A sum of squares for two coupled anharmonic coordinates

(a) A particle in two dimensions has H = −∇² + V with V = 2x⁴ + x²y²/2 + 4y⁴ + xy² + 4x² (ħ²/2m = 1). E₀ is its lowest energy. Enclose E₀ between a sum of squares and a Gaussian.
(b) As in (a), with V = 2x⁴ + x²y²/2 + 4y⁴ + 2xy² + 4x².
(c) As in (a), with V = 2x⁴ + x²y²/2 + 4y⁴ + 9xy² + 4x².

Bounds are rounded outwards (lower ones down, upper ones up). Gaps and percentages come from the rounded numbers as printed.

(a) For any real vector field W, H = ΣAᵢ†Aᵢ + U with Aᵢ = ∂ᵢ + Wᵢ and U = V + div W − |W|². So E₀ ≥ min U.

W = (2x, 2y) has div W = 4 and |W|² = 4x² + 4y², so
  U = 2x⁴ + x²y²/2 + 4y⁴ + xy² − 4y² + 4
    = 2(x² + y²/8 − 1/4)² + (127/32)(y² + 16x/127 − 62/127)² + (119/127)(x + 31/119)² + 341/119
and E₀ ≥ 341/119 > 2.86.

W = (2x, 3y/2) has div W = 7/2 and |W|² = 4x² + 9y²/4, so
  U = 2x⁴ + x²y²/2 + 4y⁴ + xy² − 9y²/4 + 7/2
    = 2(x² + y²/8 − 1/4)² + (127/32)(y² + 16x/127 − 34/127)² + (119/127)(x + 1/7)² + 43/14
and E₀ ≥ 43/14 > 3.07.

W = (7x/3 + 1/15, 5y/3) has div W = 4 and |W|² = 49x²/9 + 25y²/9 + 14x/45 + 1/225, so
  U = 2x⁴ + x²y²/2 + 4y⁴ + xy² − 13x²/9 − 25y²/9 − 14x/45 + 899/225
    = 2(x² + y²/8 − 139/360)² + (127/32)(y² + 16x/127 − 1861/5715)² + (47/1270)(x + 83/423)² + 69269/21150
and E₀ ≥ 69269/21150 > 3.27.

Upper bound. Let ψ² be Gaussian with variances (α, β) and mean (x₀, 0), so that its kinetic energy is 1/(4α) + 1/(4β). Here ⟨V⟩ = 2x₀⁴ + 12x₀²α + 6α² + x₀²β/2 + αβ/2 + 12β² + x₀β + 4x₀² + 4α. With α = 1/5, β = 1/5 and x₀ = 0, E₀ ≤ (5/4 + 5/4) + (6/25 + 1/50 + 12/25 + 4/5) = 101/25 = 4.04.

So 3.27 ≤ E₀ ≤ 4.04, a gap of 19% of the zero-point energy. Numerically (uncertified) E₀ ≈ 3.986. On the same scale the lower bounds 2.86, 3.07 and 3.27 miss it by 28%, 23% and 18%, and the upper by 1.4%.

(b) W = (5x/3, 5y/3) has div W = 10/3 and |W|² = 25x²/9 + 25y²/9, so
  U = 2x⁴ + x²y²/2 + 4y⁴ + 2xy² + 11x²/9 − 25y²/9 + 10/3
    = 2(x² − y²/8 − 7/36)² + (127/32)(y² + 32x/127 − 46/127)² + x²y² + (222/127)(x + 23/111)² + 7978/2997
and E₀ ≥ 7978/2997 > 2.66.

W = (2x, 3y/2) has div W = 7/2 and |W|² = 4x² + 9y²/4, so
  U = 2x⁴ + x²y²/2 + 4y⁴ + 2xy² − 9y²/4 + 7/2
    = 2(x² + y²/8 − 1/4)² + (127/32)(y² + 32x/127 − 34/127)² + (95/127)(x + 34/95)² + 569/190
and E₀ ≥ 569/190 > 2.99.

W = (13x/6 + 1/6, 5y/3) has div W = 23/6 and |W|² = 169x²/36 + 25y²/9 + 13x/18 + 1/36, so
  U = 2x⁴ + x²y²/2 + 4y⁴ + 2xy² − 25x²/36 − 25y²/9 − 13x/18 + 137/36
    = 2(x² + y²/12 − 37/144)² + (287/72)(y² + 72x/287 − 1163/3444)² + x²y²/6 + (71/861)(x − 121/426)² + 6158/1917
and E₀ ≥ 6158/1917 > 3.21.

Upper bound. Here ⟨V⟩ = 2x₀⁴ + 12x₀²α + 6α² + x₀²β/2 + αβ/2 + 12β² + 2x₀β + 4x₀² + 4α. With α = 1/5, β = 1/5 and x₀ = 0, E₀ ≤ (5/4 + 5/4) + (6/25 + 1/50 + 12/25 + 4/5) = 101/25 = 4.04.

So 3.21 ≤ E₀ ≤ 4.04, a gap of 21% of the zero-point energy. Numerically (uncertified) E₀ ≈ 3.977. On the same scale the lower bounds 2.66, 2.99 and 3.21 miss it by 33%, 25% and 19%, and the upper by 1.6%.

(c) W = (x, y) has div W = 2 and |W|² = x² + y², so
  U = 2x⁴ + x²y²/2 + 4y⁴ + 9xy² + 3x² − y² + 2
    = 2(x² − 3y²/8)² + (119/32)(y² + 80x/119 − 48/119)² + 2(xy + y)² + (157/119)(x + 120/157)² + 98/157
and E₀ ≥ 98/157 > 0.62.

W = (3x/2 + 1/2, y) has div W = 5/2 and |W|² = 9x²/4 + y² + 3x/2 + 1/4, so
  U = 2x⁴ + x²y²/2 + 4y⁴ + 9xy² + 7x²/4 − y² − 3x/2 + 9/4
    = 2(x² − 3y²/8 − 1/16)² + (119/32)(y² + 80x/119 − 99/238)² + 2(xy + y)² + (38/119)(x + 69/76)² + 203/152
and E₀ ≥ 203/152 > 1.33.

W = (7y²/4 + 5x/2, y) has div W = 7/2 and |W|² = 49y⁴/16 + 35xy²/4 + 25x²/4 + y², so
  U = 2x⁴ + x²y²/2 + 15y⁴/16 + xy²/4 − 9x²/4 − y² + 7/2
    = 2(x² + y²/8 − 5/8)² + (29/32)(y² + 4x/29 − 11/29)² + (27/116)(x + 11/54)² + 557/216
and E₀ ≥ 557/216 > 2.57.

Upper bound. Here ⟨V⟩ = 2x₀⁴ + 12x₀²α + 6α² + x₀²β/2 + αβ/2 + 12β² + 9x₀β + 4x₀² + 4α. With α = 1/5, β = 1/5 and x₀ = −1/10, E₀ ≤ (5/4 + 5/4) + (1321/5000 + 21/1000 + 12/25 − 9/50 + 21/25) = 9813/2500 < 3.93.

So 2.57 ≤ E₀ ≤ 3.93, a gap of 36% of the zero-point energy (3.77). Numerically (uncertified) E₀ ≈ 3.681. On the same scale the lower bounds 0.62, 1.33 and 2.57 miss it by 81%, 62% and 29%, and the upper by 6.6%.